# Ruling out fractional charges with products of consecutive integers: 7 electrons in 6 orbitals of NF⁺ at 1.04 Å

NF⁺, with its nuclei 1.04 Å apart along z. We keep 7 electrons in 6 atom-centred combinations of ROHF/cc-pVDZ orbitals of the doublet, and freeze the other 8. They are 1 = py(N), 2 = py(F), 3 = px(N), 4 = px(F), 5 = sp(N→F), 6 = sp(F→N). Only h_pp and the Coulomb integrals (pp|qq) are kept, with the mean field of the other repulsion integrals included in h.

H = Σ h_pq E_pq + ½ Σ (pq|rs) (E_pq E_rs − δ_qr E_ps), where E_pq = a†_p↑ a_q↑ + a†_p↓ a_q↓. It is defined by these rounded integrals, in millihartree, with h_pq = h_qp and (pq|rs) = (qp|rs) = (rs|pq). Any others are zero.
h11 = −4169, h22 = −5852, h33 = −4170, h44 = −5844, h55 = −4844, h66 = −6823
(11|11) = 775, (11|22) = 444, (11|33) = 701, (11|44) = 432, (11|55) = 750, (11|66) = 529, (22|22) = 980, (22|33) = 435, (22|44) = 881, (22|55) = 553, (22|66) = 978, (33|33) = 790, (33|44) = 442, (33|55) = 757, (33|66) = 531, (44|44) = 980, (44|55) = 550, (44|66) = 974, (55|55) = 938, (55|66) = 715, (66|66) = 1312

Proved bounds with decimals are rounded down, and the gaps between bounds come from the printed numbers. Means, estimates and other approximate numbers below are rounded one at a time, so a list of them can miss its exact total in the last digit, and one that shows as zero may just be small. The bounds and gains that are used to compare choices come from unrounded coefficients, so a proof with rounded ones can differ from them. Choices that are combined are tuned again together, so their gains do not simply add.

With no hopping, H depends only on the occupations n_p, which are 0, 1 or 2 and add up to 7:
H = Σ h_pp n_p + ½ Σ (pp|pp) n_p (n_p − 1) + Σ_{p<q} (pp|qq) n_p n_q.
Its lowest value E belongs to the best way of assigning whole electrons to the atoms' orbitals. Finding that is hard in general, and a lower bound that is to stay tight as a real molecule's bonds are pulled apart has to solve a problem of this type. The aim is to prove which assignment is best without listing them all.

## Letting the occupations be any real numbers

Eliminate n6 with the total, and complete the square in each of the others. The weights are all positive, and the constant that is left gives E ≥ −24235.1. All the squares vanish when every orbital has the same potential, as in electronegativity equalization, which happens at
n ≈ (1.13, 1.21, 0.97, 1.30, −0.17, 2.57).

## A good assignment

Rounding these so as to keep their total gives the occupations 111202, with the energy −24171. Now try moving one electron at a time.
From 111202, the best moves change the energy by 98 for 1 → 5, 60 for 3 → 1, 77 for 3 → 5 and 5 for 4 → 2. None of them lowers it, so E ≤ −24171.

## Using that they are integers

Any sum q of occupations, with signs, is an integer, so (q − k)(q − k − 1) ≥ 0 for every integer k. Products of any two of the n_p and 2 − n_p are nonnegative too. We may subtract positive multiples of these from H, so long as its quadratic part stays positive, and complete the squares again. A product can help only if it is negative where the bound is now reached. And if the proof is to be exact, the product must be zero for the best assignment.

So in each round we use the unrounded occupations to evaluate (q − k)(q − k − 1) for every short sum q, with the k that makes it lowest, and every product of two of the n_p and 2 − n_p. Each table below has up to ten of the negative ones, picked to favour those that are short, strongly negative, and zero for our assignment. Rounding their tuned multiples can make the quadratic part negative, so we try five choices of safety margin and number of decimals, and keep the first whose bound rounds up to the highest integer.

## Round 1

With sums of up to four occupations, there are 302 products to choose from.

| product | its value there | gain, if it alone is added (computed) |
| --- | --- | --- |
| (2 − n5)(2 − n6) | −1.23 | 40 |
| (n2 − 1)(n2 − 2) | −0.17 | 3 |
| (n4 − 1)(n4 − 2) | −0.21 | 7 |
| (n6 − 2)(n6 − 3) | −0.25 | 23 |
| n5 (n5 + 1) | −0.14 | 2 |
| n6 (2 − n6) | −1.46 | 40 |
| (n1 + n4 − 2)(n1 + n4 − 3) | −0.24 | 6 |
| (n2 + n4 − 2)(n2 + n4 − 3) | −0.25 | 27 |
| (n3 + n6 − 3)(n3 + n6 − 4) | −0.25 | 8 |
| (n5 + n6 − 2)(n5 + n6 − 3) | −0.24 | 11 |

Each of these is zero for 111202.

Tuning all the multiples together, and leaving out those that add little, subtract
59(n2 − 1)(n2 − 2) + 32(n4 − 1)(n4 − 2) + 73 n6 (2 − n6) + 19(n5 + n6 − 2)(n5 + n6 − 3)
Completing the squares exactly then gives E ≥ −24172.5.

## Round 2

With the best multiples, the squares now vanish at n ≈ (1.13, 1.00, 0.87, 2.00, 0.00, 2.00).

| product | its value there | gain, if it alone is added (computed) |
| --- | --- | --- |
| (n1 − 1)(n1 − 2) | −0.11 | 1 |
| n3 (n3 − 1) | −0.11 | 1 |
| (n1 + n2 − 2)(n1 + n2 − 3) | −0.11 | 1 |
| (n1 + n4 − 3)(n1 + n4 − 4) | −0.11 | 0 |
| (n1 + n5 − 1)(n1 + n5 − 2) | −0.11 | 1 |
| (n1 − n3)(n1 − n3 − 1) | −0.19 | 1 |
| (n1 + n2 − n3 − 1)(n1 + n2 − n3 − 2) | −0.19 | 1 |
| (n1 + n4 − n3 − 2)(n1 + n4 − n3 − 3) | −0.19 | 0 |
| (n1 + n5 − n3)(n1 + n5 − n3 − 1) | −0.19 | 1 |
| (n1 + n6 − n3 − 2)(n1 + n6 − n3 − 3) | −0.19 | 1 |

Each of these is zero for 111202.

Tuning all the multiples together, and leaving out those that add little, subtract in all
50(n2 − 1)(n2 − 2) + 43(n4 − 1)(n4 − 2) + 73 n6 (2 − n6) + 8(n5 + n6 − 2)(n5 + n6 − 3) + 22 n3 (n3 − 1)
Completing the squares exactly then gives E ≥ −24171.1.

## Result

Every assignment has an integer energy, so the bound can be rounded up. That proves that E = −24171 exactly for this Hamiltonian, and that no assignment is better than 111202. Letting the occupations be any real numbers made the first bound too low by about 64 millihartree.

# The same method for 7 electrons in 6 orbitals of NF⁺ at 1.18 Å

NF⁺, with its nuclei 1.18 Å apart along z. We keep 7 electrons in 6 atom-centred combinations of ROHF/cc-pVDZ orbitals of the doublet, and freeze the other 8. They are 1 = py(N), 2 = py(F), 3 = px(F), 4 = sp(N→F), 5 = sp(F→N), 6 = px(N). Only h_pp and the Coulomb integrals (pp|qq) are kept, with the mean field of the other repulsion integrals included in h.

H = Σ h_pq E_pq + ½ Σ (pq|rs) (E_pq E_rs − δ_qr E_ps), where E_pq = a†_p↑ a_q↑ + a†_p↓ a_q↓. It is defined by these rounded integrals, in millihartree, with h_pq = h_qp and (pq|rs) = (qp|rs) = (rs|pq). Any others are zero.
h11 = −3932, h22 = −5621, h33 = −5628, h44 = −4604, h55 = −6426, h66 = −3957
(11|11) = 757, (11|22) = 402, (11|33) = 393, (11|44) = 731, (11|55) = 473, (11|66) = 695, (22|22) = 954, (22|33) = 861, (22|44) = 499, (22|55) = 936, (22|66) = 397, (33|33) = 960, (33|44) = 497, (33|55) = 937, (33|66) = 403, (44|44) = 924, (44|55) = 638, (44|66) = 750, (55|55) = 1234, (55|66) = 478, (66|66) = 793

With no hopping, H depends only on the occupations n_p, which are 0, 1 or 2 and add up to 7:
H = Σ h_pp n_p + ½ Σ (pp|pp) n_p (n_p − 1) + Σ_{p<q} (pp|qq) n_p n_q.
Its lowest value E belongs to the best way of assigning whole electrons to the atoms' orbitals.

## Letting the occupations be any real numbers

Eliminate n6 with the total, and complete the square in each of the others. The weights are all positive, and the constant that is left gives E ≥ −23157.6. All the squares vanish when every orbital has the same potential, as in electronegativity equalization, which happens at
n ≈ (0.86, 1.31, 1.36, 0.49, 2.28, 0.70).

## A good assignment

Rounding these so as to keep their total gives the occupations 111121, with the energy −22808. Now try moving one electron at a time.
From 111121, the best moves change the energy by −284 for 4 → 2, −286 for 4 → 3, −277 for 6 → 2 and −287 for 6 → 3. Take 6 → 3.
From 112120, the best moves change the energy by 19 for 1 → 6, 10 for 3 → 2, 63 for 4 → 1 and 1 for 4 → 6. None of them lowers it, so E ≤ −23095.

## Round 1

With sums of up to four occupations, there are 302 products to choose from.

| product | its value there | gain, if it alone is added (computed) |
| --- | --- | --- |
| (n2 − 1)(n2 − 2) | −0.21 | 8 |
| (n3 − 1)(n3 − 2) | −0.23 | 10 |
| (n5 − 2)(n5 − 3) | −0.20 | 9 |
| n1 (n1 − 1) | −0.12 | 1 |
| n4 (n4 − 1) | −0.25 | 18 |
| n5 (2 − n5) | −0.64 | 9 |
| n6 (n6 − 1) | −0.21 | 6 |
| (n1 + n6 − 1)(n1 + n6 − 2) | −0.25 | 15 |
| (n2 + n5 − 3)(n2 + n5 − 4) | −0.24 | 12 |
| (n3 + n5 − 3)(n3 + n5 − 4) | −0.23 | 10 |

Each of these is zero for 112120.

Tuning all the multiples together, and leaving out those that add little, subtract
23(n2 − 1)(n2 − 2) + 37.6(n3 − 1)(n3 − 2) + 23.9 n1 (n1 − 1) + 40 n4 (n4 − 1) + 38.7 n5 (2 − n5) + 35.7 n6 (n6 − 1) + 25.2(n1 + n6 − 1)(n1 + n6 − 2) + 30.7(n3 + n5 − 3)(n3 + n5 − 4)
Completing the squares exactly then gives E ≥ −23098.5.

## Round 2

With the best multiples the quadratic part becomes flat in some directions, so the bound is now reached on a whole line or plane, and what matters is a product's mean over a distribution there. The distribution that the products so far can't rule out has means and variances of about
(0.97, 1.33, 1.58, 0.52, 2.00, 0.60) and (0.02, 0.22, 0.24, 0.25, 0.01, 0.24).

| product | its mean there | gain, if it alone is added (computed) |
| --- | --- | --- |
| (n1 + n2 − 2)(n1 + n2 − 3) | −0.10 | 0 |
| (n1 − n3 + 1)(n1 − n3) | −0.09 | 0 |
| (n2 + n3 − 2)(n2 + n3 − 3) | −0.07 | 1 |
| (n4 + n5 − 2)(n4 + n5 − 3) | −0.08 | 1 |
| (n4 + n6 − 1)(n4 + n6 − 2) | −0.07 | 1 |
| (n1 + n2 − n6 − 1)(n1 + n2 − n6 − 2) | −0.10 | 0 |
| (n1 − n3 − n5 + 3)(n1 − n3 − n5 + 2) | −0.11 | 0 |
| (n1 + n2 + n5 − n6 − 3)(n1 + n2 + n5 − n6 − 4) | −0.16 | 0 |
| (n1 + n5 − n3 − n6)(n1 + n5 − n3 − n6 − 1) | −0.15 | 0 |
| (n2 + n3 − n4 − n5)(n2 + n3 − n4 − n5 − 1) | −0.14 | 1 |

Each of these is zero for 112120.

Tuning all the multiples together, and leaving out those that add little, subtract in all
35(n2 − 1)(n2 − 2) + 54(n3 − 1)(n3 − 2) + 19 n5 (2 − n5) + 32 n6 (n6 − 1) + 42(n1 + n6 − 1)(n1 + n6 − 2) + 33(n2 + n3 − 2)(n2 + n3 − 3) + 29(n4 + n5 − 2)(n4 + n5 − 3) + 21(n4 + n6 − 1)(n4 + n6 − 2) + 4(n1 + n2 + n5 − n6 − 3)(n1 + n2 + n5 − n6 − 4)
Completing the squares exactly then gives E ≥ −23095.3.

## Result

Every assignment has an integer energy, so the bound can be rounded up. That proves that E = −23095 exactly for this Hamiltonian, and that no assignment is better than 112120. Letting the occupations be any real numbers made the first bound too low by about 63 millihartree.

# The same method for 7 electrons in 6 orbitals of NF⁺ at 1.65 Å

NF⁺, with its nuclei 1.65 Å apart along z. We keep 7 electrons in 6 atom-centred combinations of ROHF/cc-pVDZ orbitals of the doublet, and freeze the other 8. They are 1 = py(F), 2 = px(F), 3 = p(N→F), 4 = p(F→N), 5 = px(N), 6 = py(N). Only h_pp and the Coulomb integrals (pp|qq) are kept, with the mean field of the other repulsion integrals included in h.

H = Σ h_pq E_pq + ½ Σ (pq|rs) (E_pq E_rs − δ_qr E_ps), where E_pq = a†_p↑ a_q↑ + a†_p↓ a_q↓. It is defined by these rounded integrals, in millihartree, with h_pq = h_qp and (pq|rs) = (qp|rs) = (rs|pq). Any others are zero.
h11 = −5152, h22 = −5160, h33 = −3707, h44 = −5347, h55 = −3375, h66 = −3343
(11|11) = 935, (11|22) = 844, (11|33) = 357, (11|44) = 855, (11|55) = 301, (11|66) = 301, (22|22) = 939, (22|33) = 357, (22|44) = 857, (22|55) = 303, (22|66) = 298, (33|33) = 809, (33|44) = 408, (33|55) = 706, (33|66) = 679, (44|44) = 979, (44|55) = 332, (44|66) = 328, (55|55) = 792, (55|66) = 684, (66|66) = 734

With no hopping, H depends only on the occupations n_p, which are 0, 1 or 2 and add up to 7:
H = Σ h_pp n_p + ½ Σ (pp|pp) n_p (n_p − 1) + Σ_{p<q} (pp|qq) n_p n_q.
Its lowest value E belongs to the best way of assigning whole electrons to the atoms' orbitals.

## Letting the occupations be any real numbers

Eliminate n6 with the total, and complete the square in each of the others. The weights are all positive, and the constant that is left gives E ≥ −20408.9. All the squares vanish when every orbital has the same potential, as in electronegativity equalization, which happens at
n ≈ (1.46, 1.48, 0.85, 1.88, 0.56, 0.76).

## A good assignment

Rounding these so as to keep their total gives the occupations 111211, with the energy −20062. Now try moving one electron at a time.
From 111211, the best moves change the energy by −288 for 5 → 1, −291 for 5 → 2, −280 for 6 → 1 and −278 for 6 → 2. Take 5 → 2.
From 121201, the best moves change the energy by 3 for 2 → 1, 21 for 3 → 5, 47 for 4 → 1 and 13 for 6 → 5. None of them lowers it, so E ≤ −20353.

## Round 1

With sums of up to four occupations, there are 302 products to choose from.

| product | its value there | gain, if it alone is added (computed) |
| --- | --- | --- |
| (n1 − 1)(n1 − 2) | −0.25 | 15 |
| (n2 − 1)(n2 − 2) | −0.25 | 16 |
| n3 (n3 − 1) | −0.13 | 1 |
| n5 (n5 − 1) | −0.25 | 12 |
| n6 (n6 − 1) | −0.18 | 4 |
| (n2 + n4 − 3)(n2 + n4 − 4) | −0.23 | 9 |
| (n3 + n5 − 1)(n3 + n5 − 2) | −0.24 | 10 |
| (n3 + n6 − 1)(n3 + n6 − 2) | −0.24 | 8 |
| (n4 + n5 − 2)(n4 + n5 − 3) | −0.25 | 6 |
| (n4 + n6 − 2)(n4 + n6 − 3) | −0.23 | 4 |

Each of these is zero for 121201.

Tuning all the multiples together, and leaving out those that add little, subtract
39.3(n1 − 1)(n1 − 2) + 49.8(n2 − 1)(n2 − 2) + 14.2 n3 (n3 − 1) + 46.2 n5 (n5 − 1) + 28.4(n3 + n5 − 1)(n3 + n5 − 2)
Completing the squares exactly then gives E ≥ −20366.9.

## Round 2

With the best multiples, the squares now vanish at n ≈ (1.00, 2.00, 1.00, 1.84, 0.00, 1.16).

| product | its value there | gain, if it alone is added (computed) |
| --- | --- | --- |
| (n4 − 1)(n4 − 2) | −0.14 | 1 |
| (n6 − 1)(n6 − 2) | −0.14 | 0 |
| (n1 + n4 − 2)(n1 + n4 − 3) | −0.14 | 0 |
| (n1 + n6 − 2)(n1 + n6 − 3) | −0.14 | 0 |
| (n2 + n4 − 3)(n2 + n4 − 4) | −0.14 | 1 |
| (n2 + n6 − 3)(n2 + n6 − 4) | −0.14 | 0 |
| (n3 + n4 − 2)(n3 + n4 − 3) | −0.14 | 1 |
| (n3 + n6 − 2)(n3 + n6 − 3) | −0.14 | 0 |
| (n4 + n5 − 1)(n4 + n5 − 2) | −0.14 | 0 |
| (n4 − n6)(n4 − n6 − 1) | −0.22 | 0 |

Each of these is zero for 121201.

Tuning all the multiples together, and leaving out those that add little, subtract in all
39(n1 − 1)(n1 − 2) + 50(n2 − 1)(n2 − 2) + 24 n3 (n3 − 1) + 39 n5 (n5 − 1) + 35(n3 + n5 − 1)(n3 + n5 − 2) + 15(n4 − 1)(n4 − 2)
Completing the squares exactly then gives E ≥ −20365.9.

## Round 3

With the best multiples the quadratic part becomes flat in some directions, so the bound is now reached on a whole line or plane, and what matters is a product's mean over a distribution there. The distribution that the products so far can't rule out has means and variances of about
(1.23, 1.60, 1.00, 2.00, 0.22, 0.96) and (0.18, 0.24, 0.00, 0.00, 0.17, 0.15).

| product | its mean there | gain, if it alone is added (computed) |
| --- | --- | --- |
| (n1 + n2 − 2)(n1 + n2 − 3) | −0.14 | 2 |
| (n1 + n6 − 2)(n1 + n6 − 3) | −0.15 | 0 |
| (n2 + n5 − 1)(n2 + n5 − 2) | −0.15 | 0 |
| (n2 − n6)(n2 − n6 − 1) | −0.22 | 0 |
| (n5 + n6 − 1)(n5 + n6 − 2) | −0.14 | 6 |
| (n2 + n3 − n6 − 1)(n2 + n3 − n6 − 2) | −0.22 | 0 |
| (n2 + n4 − n6 − 2)(n2 + n4 − n6 − 3) | −0.23 | 0 |
| (n2 − n3 − n6 + 1)(n2 − n3 − n6) | −0.22 | 0 |
| (n2 − n4 − n6 + 2)(n2 − n4 − n6 + 1) | −0.21 | 0 |
| (n2 + n3 + n4 − n6 − 3)(n2 + n3 + n4 − n6 − 4) | −0.23 | 0 |

Each of these is zero for 121201.

Tuning all the multiples together, and leaving out those that add little, subtract in all
41(n1 − 1)(n1 − 2) + 48(n2 − 1)(n2 − 2) + 33 n5 (n5 − 1) + 39(n3 + n5 − 1)(n3 + n5 − 2) + 27(n4 − 1)(n4 − 2) + 16(n1 + n2 − 2)(n1 + n2 − 3) + 43(n5 + n6 − 1)(n5 + n6 − 2)
Completing the squares exactly then gives E ≥ −20358.8.

## Round 4

With the best multiples the quadratic part becomes flat in some directions, so the bound is now reached on a whole line or plane, and what matters is a product's mean over a distribution there. The distribution that the products so far can't rule out has means and variances of about
(1.00, 1.94, 1.06, 1.94, 0.00, 1.06) and (0.00, 0.05, 0.05, 0.05, 0.00, 0.05).

| product | its mean there | gain, if it alone is added (computed) |
| --- | --- | --- |
| (n2 + n4 − 3)(n2 + n4 − 4) | −0.10 | 1 |
| (n2 − n3)(n2 − n3 − 1) | −0.10 | 0 |
| (n3 + n6 − 2)(n3 + n6 − 3) | −0.10 | 0 |
| (n4 − n6)(n4 − n6 − 1) | −0.10 | 0 |
| (n1 + n2 + n4 − 4)(n1 + n2 + n4 − 5) | −0.10 | 6 |
| (n1 + n2 − n3 − 1)(n1 + n2 − n3 − 2) | −0.10 | 1 |
| (n1 + n3 + n6 − 3)(n1 + n3 + n6 − 4) | −0.10 | 0 |
| (n2 + n4 + n5 − 3)(n2 + n4 + n5 − 4) | −0.10 | 0 |
| (n3 + n5 + n6 − 2)(n3 + n5 + n6 − 3) | −0.10 | 6 |
| (n2 + n4 − n3 − n6 − 1)(n2 + n4 − n3 − n6 − 2) | −0.18 | 1 |

Each of these is zero for 121201.

Tuning all the multiples together, and leaving out those that add little, subtract in all
54(n1 − 1)(n1 − 2) + 35(n2 − 1)(n2 − 2) + 42 n5 (n5 − 1) + 23(n3 + n5 − 1)(n3 + n5 − 2) + 31(n5 + n6 − 1)(n5 + n6 − 2) + 139(n3 + n5 + n6 − 2)(n3 + n5 + n6 − 3)
Completing the squares exactly then gives E ≥ −20353.3.

## Result

Every assignment has an integer energy, so the bound can be rounded up. That proves that E = −20353 exactly for this Hamiltonian, and that no assignment is better than 121201. Letting the occupations be any real numbers made the first bound too low by about 56 millihartree.